Error bounds on the number of promoted electrons in triplet germylene

Germylene, GeH₂, lies in the yz plane, with z pointing from Ge along the bisector of its two equal bonds. It has Ge–H = 1.55 Å and ∠HGeH = 119°. Ĥ is the Coulomb Hamiltonian of 6 electrons (28 more are frozen) in 6 orbitals: 8a₁² 4b₂² 9a₁¹ 4b₁¹ of Hartree–Fock (ROHF) in cc-pVDZ, and the 2 virtual combinations closest to the STO-3G space. Its rounded integrals define a finite-basis problem, not the continuum one. Energies are in mEh, with totals counted from E(ROHF) = −2076.427 Eh. The spin-averaged Fock levels are 8a₁ −670 (61% on Ge), 4b₂ −482 (60% on H), 9a₁ −181 (87% on Ge), 4b₁ −102 (100% on Ge), 10a₁ 361 (53% on Ge) and 5b₂ 461 (60% on Ge). Percentages are uncertified weights of orbitals on sets of like atoms and, below, of vectors in excitations i → a of the ROHF determinant (only the largest are listed).

ψ is the lowest of 51 ³B₁ states (in C₂v), and A is the number of promoted electrons, the total occupation of the orbitals that ROHF leaves empty. Operators are projected on these states. Atomic orbitals are the valence STO-3G functions, projected on the active orbitals and Löwdin-orthogonalized. Enclose ⟨A⟩ in ψ from the means E, a and standard deviations σ, Δ of Ĥ, A in trial states φ: Ritz vectors in the Hartree–Fock determinant's Krylov spaces. A sharp floor under the second level may be used. Bounds are rounded outwards. Widths are taken from the printed bounds; other table entries, intermediate steps and diagnostics use unrounded values.

As an exception, ratios quoted in the text come from the printed numbers. Bounds on sin θ are rounded up, and the worst-case cos θ down.

The one-electron matrix of A has the rounded eigenvalues 0 (×4), 1 (×2). Filling the unrounded ones from either end with 4 up spins and 2 down spins gives A₋ = 0 ≤ A ≤ A₊ = 4. The determinant is an eigenstate of A, with Δ = 0, and its σ² = 177² is 19% 8a₁ 4b₂ → 10a₁ 5b₂, 17% 4b₂² → 10a₁² and 15% 4b₂² → 5b₂². The second ³B₁ level (58% 8a₁ → 9a₁), rounded down, is β = 288. A verified Cholesky factorization of Ĥ − β plus a rank-one term proves that only ψ lies below it (this step needs the whole matrix, and is not timed below).

Write ψ = φ cos θ + χ sin θ, with χ ⊥ φ. Any admixture of levels above β adds to the spread of φ's energy, so (Temple, Eckart) tan θ ≤ σ/(β − E), which for Krylov 2 is 50.42/(288 + 27.2): at worst, sin θ = 0.1580 and cos θ = 0.9874. If B ⪰ 0 has mean b in φ, Cauchy–Schwarz gives ⟨B⟩ ≥ ⟨ψ|B|φ⟩²/b ≥ (b cos θ − Δ sin θ)²/b for a positive bracket (Weinhold). Here a = 0.042 and Δ = 0.2806. For B = A the bracket is 0.042×0.9874 − 0.2806×0.1580 = −0.003, which adds nothing to A₋. For B = 4 − A the bracket is 3.958×0.9874 − 0.2806×0.1580 = 3.864, so ⟨A⟩ ≤ 4 − 3.864²/3.958 ≈ 0.23.

The same steps for each trial state, with the milliseconds taken to find it, give:
φ | dimension | ms | E | σ | a | Δ | sin θ ≤ | lower | upper
ROHF | 1 | <0.1 | 0.0 | 177 | 0.000 | 0 | 0.525 | A₋ | 1.10
Krylov 2 | 2 | <0.1 | −27.2 | 50.4 | 0.042 | 0.281 | 0.158 | A₋ | 0.23
Krylov 4 | 4 | 0.2 | −29.3 | 9.65 | 0.049 | 0.295 | 0.0304 | 0.032 | 0.071
Krylov 6 | 6 | 0.2 | −29.4 | 2.15 | 0.0485 | 0.294 | 0.00677 | 0.0446 | 0.0528
Krylov 8 | 8 | 0.3 | −29.4 | 0.480 | 0.0486 | 0.294 | 0.00152 | 0.0477 | 0.0495
Krylov 12 | 12 | 0.3 | −29.4 | 0.0283 | 0.04857 | 0.294 | 8.92×10⁻⁵ | 0.04851 | 0.04863

The width at Krylov 12 is 0.25% of 0.0486, the distance from ROHF's 0 to the uncertified true 0.0486.

Diagonalization (uncertified) gives E₀ = −29.38 and ⟨A⟩ = 0.048569, and locates the slack. For some of the trial states, the table compares the bound on sin θ that an exact E₀ would allow with the true value, and then shows what the error χ is made of and how much it changes ⟨A⟩:
φ | E − E₀ | Eckart's √((E − E₀)/(β − E₀)) | true sin θ | χ | unsigned cosine of χ and (A − a)φ | linear term, sin 2θ ⟨χ, Aφ⟩ | ⟨A⟩ − a
Krylov 2 | 2.1 | 0.083 | 0.050 | 45% doubles | 0.11 | 0.0031 | 0.0064
Krylov 4 | 0.094 | 0.018 | 0.012 | 74% singles | 0.012 | −8.5×10⁻⁵ | 4.0×10⁻⁵
Krylov 6 | 0.0053 | 0.0042 | 0.0032 | 89% singles | 0.0084 | 1.6×10⁻⁵ | 1.9×10⁻⁵
Krylov 8 | 0.00031 | 0.00099 | 0.00079 | 82% singles | 0.038 | −1.8×10⁻⁵ | −1.7×10⁻⁵

At Krylov 4, the bound on sin θ is 2.5 times the truth: it allows for an error only 317 above E₀, while the root-mean-square excitation is 786. For Krylov 4, (A − a)φ is 91% doubles and χ mainly singles, and taking the two as parallel overstates the linear term 83-fold.

With Krylov 12's sin θ ≤ 8.92×10⁻⁵, other observables are bounded too:
observable | range | ROHF | a | Δ | lower | upper
Ge–H spin correlation, the scalar product of the valence spins on the two atoms, averaged over the 2 such bonds | [−1.5, 0.13] | −0.3042 | −0.38906 | 0.512 | −0.38916 | −0.38897
valence population of H, the number of electrons in its atomic orbital, averaged over the 2 such atoms | [0, 2] | 1.0583 | 1.05318 | 0.434 | 1.05309 | 1.05326

Varying Ge–H, with new orbitals, Krylov 12 gives:
Ge–H | β − E | σ | sin θ ≤ | range | a | Δ | lower | upper
1.30 Å | 411 | 0.0186 | 4.52×10⁻⁵ | [0, 4] | 0.029166 | 0.228 | 0.029145 | 0.029187
1.55 Å | 317 | 0.0283 | 8.92×10⁻⁵ | [0, 4] | 0.04857 | 0.294 | 0.04851 | 0.04863
1.80 Å | 229 | 0.0608 | 0.000266 | [0, 4] | 0.08206 | 0.374 | 0.08185 | 0.08226
2.10 Å | 160 | 0.104 | 0.000649 | [0, 4] | 0.1400 | 0.467 | 0.1393 | 0.1407
2.50 Å | 105 | 0.338 | 0.00322 | [0, 4] | 0.2241 | 0.547 | 0.2205 | 0.2277

So ⟨A⟩ rises at each step from 1.30 Å to 2.50 Å.